Is Seidl's plan optimal for five electrons with a softened Coulomb repulsion?

On a continuous line, the unit cells from x = 0 to 10 have constant densities ρ = A 0.2, B 0.3, C 0.6, D 0.8, E 0.75, F 0.45, G 0.2, H 0.3, J 0.6, K 0.8. Pairs at distance d repel with w = 1/√(d² + 2.25). V is the least mean repulsion of any plan, a joint distribution of the 5 positions with density ρ.

Bounds on V are rounded outwards (lower ones down, upper ones up), and percentages come from the printed numbers. Numbers after “at least” are rounded down, and those after “within” up, as is the constant κ.

With ∫xρ = 26.95 and ∫x²ρ ≈ 184.367, the mean d² of a pair is at most (1/2)(184.367 − 726.303/5) ≈ 19.55, which would need a fixed centre of mass. As w is falling and convex in d², V ≥ 2.141.

The running totals of ρ are 0.2, 0.5, 1.1, 1.9, 2.65, 3.1, 3.3, 3.6, 4.2, 5. Seidl's plan puts particles where they reach t, t + 1, t + 2, t + 3 and t + 4, for t uniform in (0, 1), moving linearly through
t | positions | repulsion, at the unrounded positions
0 | 0, 2.83, 4.13, 5.78, 8.67 | 2.759
0.1 | 0.5, 3, 4.27, 6, 8.83 | 2.813
0.2 | 1, 3.13, 4.4, 6.5, 9 | 2.833
0.3 | 1.33, 3.25, 4.53, 7, 9.13 | 2.847
0.5 | 2, 3.5, 4.8, 7.67, 9.38 | 2.941
0.6 | 2.17, 3.63, 4.93, 8, 9.5 | 2.951
0.65 | 2.25, 3.69, 5, 8.08, 9.56 | 2.957
0.9 | 2.67, 4, 5.56, 8.5, 9.88 | 2.959
1 | 2.83, 4.13, 5.78, 8.67, 10 | 2.962
Integrating over t gives V ≤ 2.9002. The plan would be optimal if w were convex in d, but w is concave below d ≈ 1.06. The tangent at d = 1.91 stays under w down to 0, and using it on that stretch makes w convex and gives V ≥ 2.8833. The two differ because neighbours come within 1.27.

A plan on cell centres becomes a continuous one, with the same distances, when all particles slide together across their cells. This one gives V ≤ 2.958:
probability | cells | d | repulsion, rounded
0.1 | ACEFJ | 2, 4, 5, 8, 2, 3, 6, 1, 4, 3 | 2.895
0.1 | ADEGJ | 3, 4, 6, 8, 1, 3, 5, 2, 4, 2 | 2.895
0.1 | BDEGK | 2, 3, 5, 8, 1, 3, 6, 2, 5, 3 | 2.917
0.2 | BDEHK | 2, 3, 6, 8, 1, 4, 6, 3, 5, 2 | 2.823
0.05 | CDEHK | 1, 2, 5, 7, 1, 4, 6, 3, 5, 2 | 3.126
0.35 | CDFJK | 1, 3, 6, 7, 2, 5, 6, 3, 4, 1 | 2.994
0.05 | CEEHK | 2, 2, 5, 7, 0, 3, 5, 3, 5, 2 | 3.177
0.05 | CEEJK | 2, 2, 6, 7, 0, 4, 5, 4, 5, 1 | 3.174

For a lower bound, take any plan and round each coordinate up or down at random, independently and without bias, to a mesh of spacing h. That adds a variance of h²/6 on average, so if w″ ≤ κ the repulsion rises by at most κh²/6 for each pair, or 5κh²/3 in all. Here w″ peaks at d² = 3.375, and κ = 0.06 suffices. Whatever the plan, each cell's weight goes equally to its ends, giving node occupations m. So for any potential u on the nodes, the rounded plan costs at least the mesh bound, Σmu + min(repulsion − Σu), minimized over all their configurations. For h = 1, with an optimal u rounded:
x = 0, 1, 2, 3, 4, 5, 6, 7, 8, 9, 10: m = 0.1, 0.25, 0.45, 0.7, 0.775, 0.6, 0.325, 0.25, 0.45, 0.7, 0.4; u = 0, 0.209, 0.475, 0.753, 0.835, 0.761, 0.674, 0.58, 0.547, 0.515, 0.273
Rounded down, Σmu is 2.9767 and the minimum is −0.0701, with particles at 2, 3, 5, 7 and 9.

Finer meshes, with upper bounds from sliding plans across cells of side h (the best of which stands for V in gap/V), give
h | nodes | mesh bound | 5κh²/3, rounded up | V ≥ | V ≤ | gap/V | time
1 | 11 | 2.906 | 0.100 | 2.806 | 2.958 | 5.2% | 0.02 s
1/2 | 21 | 2.900 | 0.025 | 2.875 | 2.916 | 1.4% | 0.1 s
1/4 | 41 | 2.9001 | 0.0063 | 2.8938 | 2.9042 | 0.36% | 1 s

The best of these bounds are 2.8938 ≤ V ≤ 2.9002, so Seidl's plan is within 0.23%, but not proved optimal. Changing the range in w = 1/√(d² + s), and taking the better of the mesh h = 1/4 and the bounds from Seidl's plan:
s | V ≥ | V ≤ | Seidl's plan | which is
0.25 | 3.4763 | 3.4764 | 3.4764 | optimal, as the tangent at d = 0.64 leaves w unchanged at all its distances
1 | 3.203628 | 3.203630 | 3.203630 | within 0.000063%, but not proved optimal
6.25 | 2.37482 | 2.37756 | 2.37995 | too high by at least 0.10%
20.25 | 1.70037 | 1.70117 | 1.70838 | too high by at least 0.42%